A massless particle in a sum of two powers in one dimension: local-energy bounds for a nonlocal operator

In the continuum in one dimension (ħ = c = 1), H = |p| + V(r), where |p| = √(−∇²), r = |x| and V = r^(3/2) + 0.2r. Bound the lowest level E for even parity and odd parity. Gaps are relative to the kinetic energy.

Bounds are rounded outwards (lower ones down, upper ones up). Gaps come from the printed numbers.

Dividing out x turns the odd sector into the radial problem in D = 3 dimensions, and the even one has D = 1. The kernel of |p| is negative off the diagonal, so Barta's inequality survives: E ≥ inf L, with L = V + (|p|ψ)/ψ, for any positive ψ. Take ψ = z^h Q(z), with z = a²/(a² + r²), h = (D + 1)/2 and a polynomial Q. Since z^h is the Poisson kernel, |p| acts on it by a derivative in a, and further derivatives give |p|z^(h+j) = z^h Tⱼ(z)/a, with T₀ = 2hz − 1 and Tⱼ₊₁ = Tⱼ + [Tⱼ/2 − (1 − z)(hTⱼ + zTⱼ′)]/(h + j). For each number of terms, a is chosen anew and linear programs choose Q, which is rounded to integers, and interval arithmetic proves each infimum. The tables show L at a few radii, the Ritz upper bound from the same functions, and the gap between the two bounds.

For even parity, D = 1, and the recursion starts with T₀ = −1 + 2z, T₁ = −1/2 − 2z + 4z², T₂ = −3/8 − 3z/4 − 3z² + 6z³ and T₃ = −5/16 − z/2 − z² − 4z³ + 8z⁴.
- a = 1 and Q = 1 give L = V + (−1 + 2z) ≥ 1, tightest at r = 0. This ψ has ⟨|p|⟩ = 1/2 and ⟨V⟩ ≈ 0.83443.
- a = 1.2 and Q = 3 + 4z give L = V + (−25 − 10z + 80z²)/(6Q) ≥ 1.059, tightest at r ≈ 0.76.
- a = 1.5 and Q = 1 + 1193z + 665z² give L = V + (−6775 − 23062z + 22216z² + 31920z³)/(12Q) ≥ 1.089, tightest at r ≈ 0 and 1.1.
- a = 1 and Q = 1 + 2265z − 2509z² + 974z³ give L = V + (−1988 − 12533z + 62452z² − 75800z³ + 31168z⁴)/(4Q) ≥ 1.128, tightest at r ≈ 0, 0.43 and 1.1.
- a = 0.8 and Q = 1 + 3198z − 8005z² + 9923z³ − 6339z⁴ + 1665z⁵ give L ≥ 1.1357, tightest at r ≈ 0, 0.61 and 1.1.
terms | L(0.08) | L(0.2) | L(0.4) | L(1) | L(2) | lower | upper | gap | lower bound's time
1 | 1.026 | 1.053 | 1.057 | 1.200 | 2.628 | 1 | 1.3345 | 50% | 9 ms
2 | 1.097 | 1.121 | 1.111 | 1.106 | 2.323 | 1.059 | 1.1542 | 14% | 0.2 s
3 | 1.117 | 1.153 | 1.171 | 1.091 | 1.501 | 1.089 | 1.1457 | 8.5% | 0.2 s
4 | 1.148 | 1.149 | 1.130 | 1.133 | 1.462 | 1.128 | 1.1454 | 2.6% | 0.2 s
6 | 1.1492 | 1.1402 | 1.1385 | 1.1381 | 1.4254 | 1.1357 | 1.14520 | 1.4% | 0.3 s
With up to eight terms Ritz reaches 1.14505, which leaves a gap of 1.4% of the kinetic energy, itself about 0.669.

For odd parity, D = 3, and the recursion starts with T₀ = −1 + 4z, T₁ = −1/4 − 2z + 6z², T₂ = −1/8 − z/2 − 3z² + 8z³ and T₃ = −5/64 − z/4 − 3z²/4 − 4z³ + 10z⁴.
- a = 1.2 and Q = 1 give L = V + (−5 + 20z)/6 ≥ 2.33, tightest at r ≈ 0.95. This ψ has ⟨|p|⟩ = 5/4 and ⟨V⟩ ≈ 1.3656.
- a = 1.5 and Q = 1 + 4z give L = V + (−4 − 8z + 48z²)/(3Q) ≥ 2.39, tightest at r ≈ 0.97.
- a = 1.5 and Q = 1 + 3769z − 638z² give L = V + (−1727 − 14430z + 49056z² − 10208z³)/(3Q) ≥ 2.414, tightest at r ≈ 0 and 1.0.
- a = 1.2 and Q = 1 + 9464z − 11578z² + 4519z³ give L = V + (−407295 − 4564720z + 28201200z² − 35424000z³ + 14460800z⁴)/(384Q) ≥ 2.452, tightest at r ≈ 0 and 1.0.
- a = 1.5 and Q = 5 − 80z + 769z² − 994z³ + 452z⁴ − 32z⁵ give L ≥ 2.4766, tightest at r ≈ 0.74 and 1.5.
terms | L(0.15) | L(0.5) | L(1) | L(2) | L(5) | lower | upper | gap | lower bound's time
1 | 2.54 | 2.46 | 2.33 | 3.28 | 11.53 | 2.33 | 2.616 | 20% | 6 ms
2 | 2.449 | 2.459 | 2.391 | 3.138 | 11.095 | 2.39 | 2.4906 | 6.9% | 90 ms
3 | 2.466 | 2.491 | 2.416 | 2.956 | 9.376 | 2.414 | 2.4893 | 5.2% | 0.2 s
4 | 2.484 | 2.455 | 2.452 | 2.898 | 9.064 | 2.452 | 2.4875 | 2.4% | 0.3 s
6 | 2.5181 | 2.4909 | 2.4812 | 2.5083 | 3.812 | 2.4766 | 2.48616 | 0.65% | 0.4 s
With up to eight terms Ritz reaches 2.48614, which leaves a gap of 0.65% of the kinetic energy, itself about 1.46.

The step from even parity to odd parity is between 1.331 and 1.351.